Quantum free energy of a double well coupled to two oscillators at T = 1

With ħ and Boltzmann's constant 1, H = (p_x² + p_y² + p_z²)/2 + V on the whole of space, and V = −3x² + (1/2)(−(1/2)x + y)² + (1/2)(−(1/2)x + z)² + x⁴. Bound F = −T ln Z, where Z = tr e^(−H/T).

Bounds are rounded outwards (lower ones down, upper ones up), and the gaps between them come from the printed numbers, unless stated otherwise.

Expanded, V = x⁴ − (11/4)x² − (1/2)xy − (1/2)xz + (1/2)y² + (1/2)z².

Take a Gaussian state centred at 0 with covariances [5/8, 1/4, 1/4; 1/4, 5/4, 1/8; 1/4, 1/8, 5/4] in position and [6/5, 0, 0; 0, 1, 0; 0, 0, 1] in momentum. By Wick, ⟨x⁴⟩ = 75/64, ⟨x²⟩ = 5/8, ⟨xy⟩ = 1/4, ⟨xz⟩ = 1/4, ⟨y²⟩ = 5/4 and ⟨z²⟩ = 5/4, so ⟨H⟩ = 8/5 + 75/64 − 55/32 − 1/8 − 1/8 + 5/8 + 5/8 = 657/320. The covariances' product has eigenvalues (n + ½)² = (85 − √1585)/80, 9/8, (85 + √1585)/80, and those Bose occupations give the entropy S = Σ[(n + 1)ln(n + 1) − n ln n] ≈ 2.8414. Any state has ⟨H⟩ − TS ≥ F (Gibbs–Bogoliubov), so F ≤ −0.7882.

Oscillator states |n,m,l⟩ of frequencies 4/3, 1 and 1 have ⟨H⟩ = (27/32)n² − (53/96)n + m + l + 139/192, whose lowest values are 0.724, 1.016, 1.724, 1.724, 2.016, 2.016, 2.724. By Peierls's inequality their Boltzmann factors sum to at most Z, so all those with n, m, l ≤ 9 together give F ≤ −0.8100.

From below, V = (7/12)x² − (1/2)xy − (1/2)xz + (1/2)y² + (1/2)z² − 25/9 + P with P = (x² − 5/3)² ≥ 0. Dropping P lowers every level, and leaves a harmonic well with floor −25/9, Hessian [7/6, −1/2, −1/2; −1/2, 1, 0; −1/2, 0, 1] and ω² = (13 − √73)/12, 1, (13 + √73)/12. The floor plus Σ T ln(2 sinh(ω/2T)), about −2.7778 − 0.4799 + 0.0413 + 0.3663, gives F ≥ −2.8501.

Another split, picked for its gap in a larger basis, is V = (7/4)x² − (1/2)xy − (1/2)xz + (1/2)y² + (1/2)z² − 81/16 + P with P = (x² − 9/4)². Now keep P, and let Π project on the harmonic well's states of few quanta. The levels of ΠHΠ bound F from above. Replacing P by the smaller PΠ(ΠPΠ)⁻¹ΠP (Bazley–Fox) bounds it from below, and changes only finitely many harmonic levels, so the rest sum exactly. Gaps are relative to the estimated mean energy above V's minimum, Δ ≈ 3.86.
quanta | states | F ≥ | F ≤ | gap/Δ | time
1 | 4 | −3.407 | −0.067 | 87% | 0.01 s
2 | 10 | −2.858 | −0.668 | 57% | 0.02 s
3 | 20 | −2.358 | −0.999 | 35% | 0.03 s
4 | 35 | −1.968 | −1.159 | 21% | 0.04 s
6 | 84 | −1.550 | −1.311 | 6.2% | 0.1 s
8 | 165 | −1.430 | −1.365 | 1.7% | 0.3 s
11 | 364 | −1.3972 | −1.3880 | 0.24% | 2 s
14 | 680 | −1.3936 | −1.3921 | 0.039% | 5 s
With 84 states the first levels lie in [0.16, 0.18], [0.41, 0.45], [1.15, 1.23], [1.24, 1.28], [1.28, 1.37], [1.41, 1.45], [2.06, 2.23]. With the first split, 84 states would leave an unrounded gap of 14% of Δ. That split's harmonic bound beats the first row's lower bound.

These are the bounds on F over a range of temperatures, with each simple method's parameters chosen anew.
T | harmonic: F ≥ | 680 states | Gaussian: F ≤ | Peierls: F ≤
2 | −7.149 | [−5.364, −5.285] | −4.615 | −4.652
1 | −2.851 | [−1.394, −1.392] | −0.788 | −0.810
1/2 | −1.518 | [−0.214, −0.213] | 0.215 | 0.229
1/4 | −1.173 | [0.085, 0.086] | 0.355 | 0.366